Rotating before bounding: the XXZ model on an open chain of four sites

Each site has a spin ½ with Pauli matrices X, Y, Z, and a string is a product of these. Enclose the lowest eigenvalue E₀ of
  (a) H = 2X₁X₂ + 2Y₁Y₂ + 2X₂X₃ + 2Y₂Y₃ + 2X₃X₄ + 2Y₃Y₄ + Z₁Z₂ + Z₂Z₃ + Z₃Z₄
  (b) H = −X₁X₂ − Y₁Y₂ − X₂X₃ − Y₂Y₃ − X₃X₄ − Y₃Y₄ + Z₁Z₂ + Z₂Z₃ + Z₃Z₄

Bounds, including intermediate ones, are rounded outwards (lower ones down, upper ones up). Percentages come from the rounded numbers as printed.

(a) A sum Σ aP of mutually anticommuting strings squares to Σ a², so it is at least −√(Σ a²). Splitting the terms into such groups,
  2Y₁Y₂ + 2X₂X₃ ≥ −√(4 + 4) = −2√2
  Z₂Z₃ + 2Y₃Y₄ ≥ −√(1 + 4) = −√5
  2Y₂Y₃ + 2X₃X₄ ≥ −√(4 + 4) = −2√2
  2X₁X₂ + Z₁Z₂ + Z₃Z₄ ≥ −4 (term by term)
and E₀ ≥ −4 − 4√2 − √5 ≥ −11.8930.

A unitary U = exp(iθG/2) keeps the spectrum but changes this bound, so G and θ can be chosen to improve it. A string P that anticommutes with G becomes U†PU = cP + i·sPG, where c = cos θ and s = sin θ. G = Y₁Z₂X₃ with c = 0.6, s = 0.8 sends
  2Y₁Y₂ → 1.2Y₁Y₂ − 1.6X₂X₃, 2X₂X₃ → 1.2X₂X₃ + 1.6Y₁Y₂, 2Y₃Y₄ → 1.2Y₃Y₄ + 1.6Y₁Z₂Z₃Y₄, Z₁Z₂ → 0.6Z₁Z₂ + 0.8X₁X₃, Z₂Z₃ → 0.6Z₂Z₃ − 0.8Y₁Y₃, Z₃Z₄ → 0.6Z₃Z₄ − 0.8Y₁Z₂Y₃Z₄
and gives H′ = 2X₁X₂ + 2.8Y₁Y₂ − 0.4X₂X₃ + 2Y₂Y₃ + 2X₃X₄ + 1.2Y₃Y₄ + 1.6Y₁Z₂Z₃Y₄ + 0.6Z₁Z₂ + 0.8X₁X₃ + 0.6Z₂Z₃ − 0.8Y₁Y₃ + 0.6Z₃Z₄ − 0.8Y₁Z₂Y₃Z₄.
G = X₁Z₂Y₃ with c = 0.6, s = −0.8 sends
  2X₁X₂ → 1.2X₁X₂ − 1.6Y₂Y₃, 2Y₂Y₃ → 1.2Y₂Y₃ + 1.6X₁X₂, 2X₃X₄ → 1.2X₃X₄ + 1.6X₁Z₂Z₃X₄, 0.6Z₁Z₂ → 0.36Z₁Z₂ + 0.48Y₁Y₃, 0.8X₁X₃ → 0.48X₁X₃ + 0.64Z₂Z₃, 0.6Z₂Z₃ → 0.36Z₂Z₃ − 0.48X₁X₃, −0.8Y₁Y₃ → −0.48Y₁Y₃ + 0.64Z₁Z₂, 0.6Z₃Z₄ → 0.36Z₃Z₄ − 0.48X₁Z₂X₃Z₄, −0.8Y₁Z₂Y₃Z₄ → −0.48Y₁Z₂Y₃Z₄ + 0.64Z₁Z₄
and gives H″ = 2.8X₁X₂ − 0.4Y₂Y₃ + 2.8Y₁Y₂ − 0.4X₂X₃ + 1.2X₃X₄ + 1.6X₁Z₂Z₃X₄ + 1.2Y₃Y₄ + 1.6Y₁Z₂Z₃Y₄ + Z₁Z₂ + Z₂Z₃ + 0.36Z₃Z₄ − 0.48X₁Z₂X₃Z₄ − 0.48Y₁Z₂Y₃Z₄ + 0.64Z₁Z₄.

Grouping again,
  2.8X₁X₂ + 1.6X₁Z₂Z₃X₄ ≥ −3.225
  Z₁Z₂ − 0.4X₂X₃ ≥ −1.078
  2.8Y₁Y₂ + 1.6Y₁Z₂Z₃Y₄ ≥ −3.225
  Z₂Z₃ + 1.2X₃X₄ − 0.48X₁Z₂X₃Z₄ ≥ −1.635
  −0.4Y₂Y₃ + 0.36Z₃Z₄ ≥ −0.539
  0.64Z₁Z₄ − 0.48Y₁Z₂Y₃Z₄ + 1.2Y₃Y₄ ≥ −1.443
so E₀ ≥ −11.145.

For an upper bound, use the original H and start from the state with X₁X₂ = Y₁Y₂ = X₃X₄ = Y₃Y₄ = −1. Apply U in turn for
  G = Y₁Z₂X₃, c₁ = 24/25, s₁ = 7/25
  G = Y₂Z₃X₄, c₂ = 12/13, s₂ = −5/13
Only products of the fixed strings have nonzero means in the starting state, so ⟨X₁X₂⟩ = ⟨X₃X₄⟩ = −c₂ = −12/13, ⟨Y₁Y₂⟩ = ⟨Y₃Y₄⟩ = −c₁ = −24/25, ⟨X₂X₃⟩ = −s₁ = −7/25, ⟨Y₂Y₃⟩ = s₂ = −5/13, ⟨Z₁Z₂⟩ = ⟨Z₃Z₄⟩ = −c₁c₂ = −288/325, ⟨Z₂Z₃⟩ = s₁s₂ = −7/65. This gives ⟨H⟩ = 2·(−12/13) + 2·(−24/25) + 2·(−7/25) + 2·(−5/13) + 2·(−12/13) + 2·(−24/25) − 288/325 − 7/65 − 288/325 = −3491/325 ≤ −10.7415.

Hence −11.145 ≤ E₀ ≤ −10.7415, a gap of 3.8% of the trial energy's depth below the spectrum's mean (at 0). Numerically (uncertified) E₀ ≈ −10.8487, so the lower bound has 73% of the slack.

(b) Grouping the terms,
  −X₂X₃ + Z₃Z₄ ≥ −√(1 + 1) = −√2
  Z₂Z₃ − Y₃Y₄ ≥ −√(1 + 1) = −√2
  −Y₂Y₃ − X₃X₄ ≥ −√(1 + 1) = −√2
  −X₁X₂ + Z₁Z₂ − Y₁Y₂ ≥ −3 (term by term)
and E₀ ≥ −3 − 3√2 ≥ −7.2427.

G = Z₁Y₂X₃ with c = 0.6, s = 0.8 sends
  −Y₁Y₂ → −0.6Y₁Y₂ + 0.8X₁X₃, −X₂X₃ → −0.6X₂X₃ + 0.8Z₁Z₂, −Y₂Y₃ → −0.6Y₂Y₃ − 0.8Z₁Z₃, −Y₃Y₄ → −0.6Y₃Y₄ − 0.8Z₁Y₂Z₃Y₄, Z₁Z₂ → 0.6Z₁Z₂ + 0.8X₂X₃, Z₃Z₄ → 0.6Z₃Z₄ − 0.8Z₁Y₂Y₃Z₄
and gives H′ = −X₁X₂ − 0.6Y₁Y₂ + 0.8X₁X₃ + 0.2X₂X₃ + 1.4Z₁Z₂ − 0.6Y₂Y₃ − 0.8Z₁Z₃ − X₃X₄ − 0.6Y₃Y₄ − 0.8Z₁Y₂Z₃Y₄ + Z₂Z₃ + 0.6Z₃Z₄ − 0.8Z₁Y₂Y₃Z₄.
G = X₁Y₂Z₃ with c = 0.6, s = −0.8 sends
  −X₁X₂ → −0.6X₁X₂ − 0.8Z₂Z₃, −0.6Y₁Y₂ → −0.36Y₁Y₂ + 0.48Z₁Z₃, 0.8X₁X₃ → 0.48X₁X₃ − 0.64Y₂Y₃, −0.6Y₂Y₃ → −0.36Y₂Y₃ − 0.48X₁X₃, −0.8Z₁Z₃ → −0.48Z₁Z₃ − 0.64Y₁Y₂, −X₃X₄ → −0.6X₃X₄ + 0.8X₁Y₂Y₃X₄, −0.6Y₃Y₄ → −0.36Y₃Y₄ − 0.48X₁Y₂X₃Y₄, −0.8Z₁Y₂Z₃Y₄ → −0.48Z₁Y₂Z₃Y₄ − 0.64Y₁Y₄, Z₂Z₃ → 0.6Z₂Z₃ − 0.8X₁X₂
and gives H″ = −1.4X₁X₂ − 0.2Z₂Z₃ − Y₁Y₂ − Y₂Y₃ + 0.2X₂X₃ + 1.4Z₁Z₂ − 0.6X₃X₄ + 0.8X₁Y₂Y₃X₄ − 0.36Y₃Y₄ − 0.48X₁Y₂X₃Y₄ − 0.48Z₁Y₂Z₃Y₄ − 0.64Y₁Y₄ + 0.6Z₃Z₄ − 0.8Z₁Y₂Y₃Z₄.

Grouping again,
  −1.4X₁X₂ − Y₂Y₃ − 0.48X₁Y₂X₃Y₄ ≥ −1.787
  1.4Z₁Z₂ − 0.8Z₁Y₂Y₃Z₄ ≥ −1.613
  −Y₁Y₂ + 0.8X₁Y₂Y₃X₄ − 0.48Z₁Y₂Z₃Y₄ ≥ −1.368
  0.2X₂X₃ + 0.6Z₃Z₄ ≥ −0.633
  −0.2Z₂Z₃ − 0.36Y₃Y₄ ≥ −0.412
  −0.6X₃X₄ − 0.64Y₁Y₄ ≥ −0.878
so E₀ ≥ −6.691.

For an upper bound, use the original H and start from the state with X₁X₂ = Y₁Y₂ = X₃X₄ = Y₃Y₄ = 1. Apply U in turn for
  G = Y₁Z₂X₃, c₁ = 24/25, s₁ = 7/25
  G = Y₂Z₃X₄, c₂ = 24/25, s₂ = −7/25
  G = Z₂X₃Y₄, c₃ = 24/25, s₃ = 7/25
Then ⟨X₁X₂⟩ = ⟨X₃X₄⟩ = c₂c₃ = 576/625, ⟨Y₁Y₂⟩ = ⟨Y₃Y₄⟩ = c₁c₃ + s₁s₂s₃ = 14057/15625, ⟨X₂X₃⟩ = s₁c₃ − c₁s₂s₃ = 5376/15625, ⟨Y₂Y₃⟩ = −s₂ = 7/25, ⟨Z₁Z₂⟩ = ⟨Z₃Z₄⟩ = −c₁c₂ = −576/625, ⟨Z₂Z₃⟩ = s₁s₂c₃ − c₁s₃ = −5376/15625. This gives ⟨H⟩ = −576/625 − 14057/15625 − 5376/15625 − 7/25 − 576/625 − 14057/15625 − 576/625 − 5376/15625 − 576/625 ≤ −6.4538.

Hence −6.691 ≤ E₀ ≤ −6.4538, a gap of 3.7% of the trial energy's depth below the spectrum's mean (at 0). Numerically E₀ ≈ −6.4641, so the lower bound has 96% of the slack.